Order of two Bloch levels at Γ in a hexagonal lattice with space group P6₃/mmc

A particle in the infinite continuum has H = −∇² + V, with

V = −0.6 C₁ − 0.3 C₂
C₁ = cos 2z
C₂ = [sin x − sin y − sin(x − y)] sin 3z

The coordinates are the phases bᵢ·r of the cell's reciprocal basis, so ∇² = ∂x² + ∂x∂y + ∂y² + 0.25∂z², with energies in units of ħ²b₁²/2m. Reciprocal vectors G = (h, j, l) have integer entries, and |G|² = h² + hj + j² + 0.25l².

At Bloch vector k = (0, 0, 0), sector A is even under (x, y, z) → (−x + y, y, z) and (−y, x − y, −z + π), and odd under (−x, −x + y, z + π). Sector B is even under (−x + y, y, z), and odd under (−x, −x + y, z + π) and (x, y, −z + π). Bound their lowest levels, E_A and E_B, and Δ = E_B − E_A.

Bounds are rounded outwards (lower ones down, upper ones up). Percentages and bounds on Δ come from the printed numbers.

Term by term V ≥ −(0.6×1 + 0.3×3) = −1.5, and subdividing the cell proves V ≥ v = −1.15.

Sector A has symmetrized waves of kinetic energy 0.25, 1, 1.25, …, of which seven are needed.

function | kinetic energy t | mean square
f₁ = sin z | 0.25 | 1/2
f₂ = sin x − sin y − sin(x − y) | 1 | 3/2
f₃ = [sin x − sin y − sin(x − y)] cos 2z | 2 | 3/4
f₄ = sin 3z | 2.25 | 1/2
f₅ = [sin x − sin y − sin(x − y)] cos 4z | 5 | 3/4
f₆ = sin 5z | 6.25 | 1/2
f₇ = [sin x − sin y − sin(x − y)] cos 6z | 10 | 3/4

C₁f₁ = −(1/2) f₁ + (1/2) f₄
C₂f₁ = (1/2) f₃ − (1/2) f₅
Vf₁ = 0.3 f₁ − 0.15 f₃ − 0.3 f₄ + 0.15 f₅
C₁f₄ = (1/2) f₁ + (1/2) f₆
C₂f₄ = (1/2) f₂ − (1/2) f₇
Vf₄ = −0.3 f₁ − 0.15 f₂ − 0.3 f₆ + 0.15 f₇

So f₁ has energy θ = 0.25 + 0.3 = 0.55, and squared couplings (after normalization) w₃ = 0.15²×(3/2) = 0.03375, w₄ = 0.3² = 0.09 and w₅ = 0.15²×(3/2) = 0.03375. Orthogonal to f₁ and f₄, H ≥ t + v ≥ 1 − 1.15 = −0.15. So E = −0.18 is a lower bound if the Schur complement of H − E on f₁ and f₄ is nonnegative. Each other function lowers that by at most the product of its couplings over t + v − E, which leaves 1/2 × [[a, b], [b, c]], with
a = 0.73 − 0.03375/1.03 − 0.03375/4.03 ≥ 0.6888
c = 2.43 − 0.0675/0.03 − 0.09/5.28 − 0.03375/9.03 ≥ 0.1592
b = −0.3
As a > 0 and ac ≥ b², E_A ≥ −0.18. From above, f₁ + u f₄ has energy (0.55 − 0.6 u + 2.25 u²)/(1 + u²), and u = 0.17 gives E_A ≤ 0.499.

Sector B starts at t = 0.25, 1.25, 2, …, of which six are needed.

function | t | mean square
g₁ = cos z | 0.25 | 1/2
g₂ = [sin x − sin y − sin(x − y)] sin 2z | 2 | 3/4
g₃ = cos 3z | 2.25 | 1/2
g₄ = [sin x − sin y − sin(x − y)] sin 4z | 5 | 3/4
g₅ = cos 5z | 6.25 | 1/2
g₆ = [sin x − sin y − sin(x − y)] sin 6z | 10 | 3/4

C₁g₁ = (1/2) g₁ + (1/2) g₃
C₂g₁ = (1/2) g₂ + (1/2) g₄
Vg₁ = −0.3 g₁ − 0.15 g₂ − 0.3 g₃ − 0.15 g₄
C₁g₃ = (1/2) g₁ + (1/2) g₅
C₂g₃ = (1/2) g₆
Vg₃ = −0.3 g₁ − 0.3 g₅ − 0.15 g₆

Here θ = 0.25 − 0.3 = −0.05, and w₂ = 0.15²×(3/2) = 0.03375, w₃ = 0.3² = 0.09 and w₄ = 0.15²×(3/2) = 0.03375. Keeping g₁ and g₃, with E = −0.132 below 1.25 − 1.15:
a = 0.082 − 0.03375/0.982 − 0.03375/3.982 ≥ 0.0391
c = 2.382 − 0.09/5.232 − 0.03375/8.982 ≥ 2.361
b = −0.3
As a > 0 and ac ≥ b², E_B ≥ −0.132. From above, g₁ + u g₃ has energy (−0.05 − 0.6 u + 2.25 u²)/(1 + u²), and u = 0.13 gives E_B ≤ −0.088.

So far −0.631 ≤ Δ ≤ 0.092, which leaves the order open. Now let P project on a sector's n functions of least kinetic energy, listed above or not. Ritz's upper bound ignores the rest. Schur's lower bound keeps the couplings to them, but lowers V to −1.15 among them. Aronszajn's lowers W = V + 1.15 ≥ 0 to WP(PWP)⁻¹PW, and also bounds the second level, which Temple's inequality needs.

sector | n | Ritz (upper) | Schur | Aronszajn | Temple | (upper − best lower)/splitting | time
A | 1 | 0.55 | −0.16 | −0.16 | no bound | 127% | 5 ms
A | 3 | 0.55 | 0.23 | 0.33 | −0.85 | 39% | 5 ms
A | 7 | 0.4534 | 0.4455 | 0.4457 | 0.3635 | 1.4% | 5 ms
A | 17 | 0.44762 | 0.44717 | 0.44718 | 0.43727 | 0.078% | 6 ms
A | 38 | 0.4472272 | 0.4472235 | 0.4472235 | 0.4470733 | 0.00066% | 8 ms
B | 1 | −0.05 | −0.17 | −0.16 | −1.11 | 20% | 5 ms
B | 3 | −0.066 | −0.150 | −0.142 | −0.214 | 14% | 5 ms
B | 7 | −0.104 | −0.117 | −0.116 | −0.151 | 2.1% | 5 ms
B | 16 | −0.11338 | −0.11358 | −0.11357 | −0.11508 | 0.034% | 5 ms
B | 36 | −0.11355066 | −0.11355158 | −0.11355157 | −0.11356522 | 0.00016% | 8 ms

Hence −0.56077877 ≤ Δ ≤ −0.56077416, and B is lower. Among all the levels at this k (uncertified), E_A is band 3 and E_B is band 2.

First-order perturbation theory gives Δ = −0.6. Second order gives 0.55 − 0.03375/1.75 − 0.09/2 − 0.03375/4.75 ≈ 0.4786 for A, which is provably too high, by about 5.6% of |Δ|. For B it gives −0.05 − 0.03375/1.75 − 0.09/2 − 0.03375/4.75 ≈ −0.1214, which is provably too low, by about 1.4% of |Δ|.

Against E_A ≈ 0.44722, at n = 7 the Ritz value, 0.45337, is 0.00615 too high and the Schur bound, 0.44555, is 0.00167 too low. The omitted part of the state has mean kinetic energy 5.5 and mean potential −0.1 (uncertified), where the bound assumes −1.15. Giving every omitted function the least of their kinetic energies, 4, makes the Schur bound 0.44039, which multiplies its error by 4.1. Using the floor −1.5 instead makes the Schur bound 0.44474, which multiplies its error by 1.5.